When does the finite-range well (1 − r²)² first bind in the d wave? Pointwise and averaged bounds

Take H = −∇² − g v(r) (ħ = 1, mass ½) in the continuum in three dimensions, with v(r) = (1 − r²)² for r < 1 and v = 0 beyond. Bound states with ℓ = 2 appear at g = g₁, g₂, …. Write the radial function at zero energy as r²f, and bound g₁ by iterating from f₀ = 1 − 5r/6. Compare the start 1 − 5r²/7, and the case of ℓ = 3.

Bounds are rounded outwards (lower ones down, upper ones up), and Temple's parameter ρ is rounded down. Errors and gaps come from the printed numbers.

Let h = Gf be the bounded solution of −h″ − 6h′/r = v f on r ≤ 1 with h′(1) = −5h(1), which joins on to the radial function 1/r³ outside. G has a positive kernel and eigenvalues 1/gⱼ, so g₁ lies between the extremes of f/Gf for any positive f (Collatz–Wielandt). Put fₙ₊₁ = Gfₙ.

v f₀ = 1 − 5r/6 − 2r² + 5r³/3 + r⁴ − 5r⁵/6
f₁ = 13/630 − r²/14 + 5r³/144 + r⁴/18 − r⁵/30 − r⁶/66 + 5r⁷/504
f₀/f₁ has an interior minimum just above 45.6 at r ≈ 0.15, and has its maximum (1/6)/(17/18480) = 3080/17 ≈ 181.18 at r = 1.
v f₁ = 13/630 − 71r²/630 + 5r³/144 + 23r⁴/105 − 37r⁵/360 − 137r⁶/693 + 187r⁷/1680 + 17r⁸/198 − 67r⁹/1260 − r¹⁰/66 + 5r¹¹/504
f₂ = 179/491400 − 13r²/8820 + 71r⁴/22680 − r⁵/1440 − 23r⁶/6930 + 37r⁷/30240 + 137r⁸/72072 − 187r⁹/211680 − 17r¹⁰/29700 + 67r¹¹/221760 + r¹²/13464 − 5r¹³/117936
f₁/f₂ has its minimum (13/630)/(179/491400) = 10140/179 ≈ 56.648 at r = 0, and has its maximum (17/18480)/(10429/1029188160) = 946764/10429 ≈ 90.782 at r = 1. Then f₃ and f₄ are found in the same way, but not written out.

G is symmetric, so aᵢ₊ⱼ = ∫₀¹ r⁶ v fᵢ fⱼ dr depends only on i + j, and each aₖ/aₖ₊₁ is a Rayleigh quotient above g₁.
a₀ = 1/7 − 5/24 − 47/324 + 1/3 − 7/198 − 5/36 + 25/468 = 1279/648648 ≈ 0.001971794
a₁ ≈ 0.0000235482148, a₀/a₁ = 57836380/690713 ≈ 83.73432
a₂ ≈ 3.07372331×10⁻⁷, a₁/a₂ ≈ 76.61137
a₃ ≈ 4.13258022×10⁻⁹, a₂/a₃ ≈ 74.37783
a₄ ≈ 5.61836716×10⁻¹¹, a₃/a₄ ≈ 73.55483

Temple's inequality needs a number ρ ≤ g₂. Here Tr G = ∫₀¹ r v dr/5 = 1/30 ≈ 0.033333, so g₁ ≤ a₁/a₂ ≤ 76.62 gives g₂ ≥ 1/(1/30 − 1/76.62) ≥ 49.3, which is no use, being below g₁. Likewise Tr G² = 1/4158 ≈ 0.00024050 gives g₂ ≥ 119. With ρ = 119, g₁ ≥ (ρaₖ₊₁ − aₖ)/(ρaₖ₊₂ − aₖ₊₁) if the numerator is positive, and k = 0 gives about 0.000830444/0.0000130291. The row for fₙ gives the extremes of fₙ₋₁/fₙ, and then Temple's lower and Rayleigh's upper bound from the unrounded moments up to a₂ₙ, each pair with its relative gap.

iterate | least ratio | greatest | gap/g₁ | Temple | Rayleigh | gap/g₁
f₁ | 45.6 | 182 | 187% | 63.7 | 76.7 | 18%
f₂ | 56.6 | 90.8 | 47% | 72.22 | 73.56 | 1.8%
f₃ | 64.4 | 78.6 | 19% | 72.88 | 73.096 | 0.30%
f₄ | 68.8 | 75.1 | 8.6% | 72.979 | 73.018 | 0.053%

A validated node count gives 72.9998 < g₁ < 72.9999, and g₂ ≈ 171.5. Measured from the middle of that interval, the last step divided the least ratio's error by 2.0 and Rayleigh's by 5.3. Knowing g₂ ≥ 171 would raise Temple's bound at f₂ to 72.933, and cut its error from 1.1% to 0.092%.

Starting instead from f₀ = 1 − 5r²/7:
v f₀ = 1 − 19r²/7 + 17r⁴/7 − 5r⁶/7
f₁ = 23/840 − r²/14 + 19r⁴/252 − 17r⁶/462 + 5r⁸/728
f₀/f₁ has its minimum 1/(23/840) = 840/23 ≈ 36.522 at r = 0, and has its maximum (2/7)/(64/45045) = 6435/32 = 201.09375 at r = 1.
v f₁ = 23/840 − 53r²/420 + 619r⁴/2520 − 359r⁶/1386 + 11233r⁸/72072 − 607r¹⁰/12012 + 5r¹²/728
f₂ = 38897/75675600 − 23r²/11760 + 53r⁴/15120 − 619r⁶/166320 + 359r⁸/144144 − 11233r¹⁰/10810800 + 607r¹²/2450448 − 5r¹⁴/193648
f₁/f₂ has its minimum (23/840)/(38897/75675600) = 2072070/38897 ≈ 53.271 at r = 0, and has its maximum (64/45045)/(23168/1527701175) = 33915/362 ≈ 93.688 at r = 1.
a₀ = 1/7 − 8/21 + 214/539 − 120/637 + 5/147 = 32/7007 ≈ 0.004566862
a₁ = 111616/2138781645 ≈ 0.00005218672, a₀/a₁ = 305235/3488 ≈ 87.51003
a₂ ≈ 6.7030433×10⁻⁷, a₁/a₂ = 16132545/207212 ≈ 77.85526
So a₁/a₂ gives g₁ ≤ 77.9, an error of 6.7% instead of 5.1%, and f₁/f₂ lies between 53.2 and 93.7, a gap of 55% instead of 47%.

For ℓ = 3, the radial function is r³f, −h″ − 8h′/r = v f with h′(1) = −7h(1), and aᵢ₊ⱼ = ∫₀¹ r⁸ v fᵢ fⱼ dr. From f₀ = 1 − 7r/8:
v f₀ = 1 − 7r/8 − 2r² + 7r³/4 + r⁴ − 7r⁵/8
f₁ = 1/70 − r²/18 + 7r³/240 + r⁴/22 − 7r⁵/240 − r⁶/78 + r⁷/112
f₀/f₁ has an interior minimum just above 66 at r ≈ 0.14, and has its maximum (1/8)/(211/720720) = 90090/211 ≈ 426.97 at r = 1.
v f₁ = 1/70 − 53r²/630 + 7r³/240 + 592r⁴/3465 − 7r⁵/80 − 205r⁶/1287 + 27r⁷/280 + 61r⁸/858 − 79r⁹/1680 − r¹⁰/78 + r¹¹/112
f₂ = 6359/37837800 − r²/1260 + 53r⁴/27720 − 7r⁵/14400 − 296r⁶/135135 + r⁷/1120 + 41r⁸/30888 − 3r⁹/4480 − 61r¹⁰/145860 + 79r¹¹/332640 + r¹²/17784 − r¹³/29120
f₁/f₂ has its minimum (1/70)/(6359/37837800) = 540540/6359 ≈ 85.004 at r = 0, and has its maximum (211/720720)/(64033/39109150080) = 11449704/64033 ≈ 178.81 at r = 1.
a₀ = 1/9 − 7/40 − 79/704 + 7/24 − 17/416 − 1/8 + 49/960 = 19/25740 ≈ 0.0007381507
a₁ = 9211/1995364800 ≈ 4.616199×10⁻⁶, a₀/a₁ = 1472880/9211 ≈ 159.9045
a₂ ≈ 3.326213×10⁻⁸, a₁/a₂ ≈ 138.7824
a₃ ≈ 2.530600×10⁻¹⁰, a₂/a₃ ≈ 131.4397
a₄ ≈ 1.971322×10⁻¹², a₃/a₄ ≈ 128.3707
Tr G³ = 5051/8555126580 ≈ 5.9041×10⁻⁷ and g₁ ≤ a₁/a₂ ≤ 138.8 allow ρ = 166. Temple's quotient at f₂ is about (8.74584×10⁻⁹)/(7.41795×10⁻¹¹), so the moments give 117.9 ≤ g₁ ≤ 128.4, while f₁/f₂ lies between 85 and 179. These gaps are 8.4% and 75% of the node count's g₁ ≈ 125.7.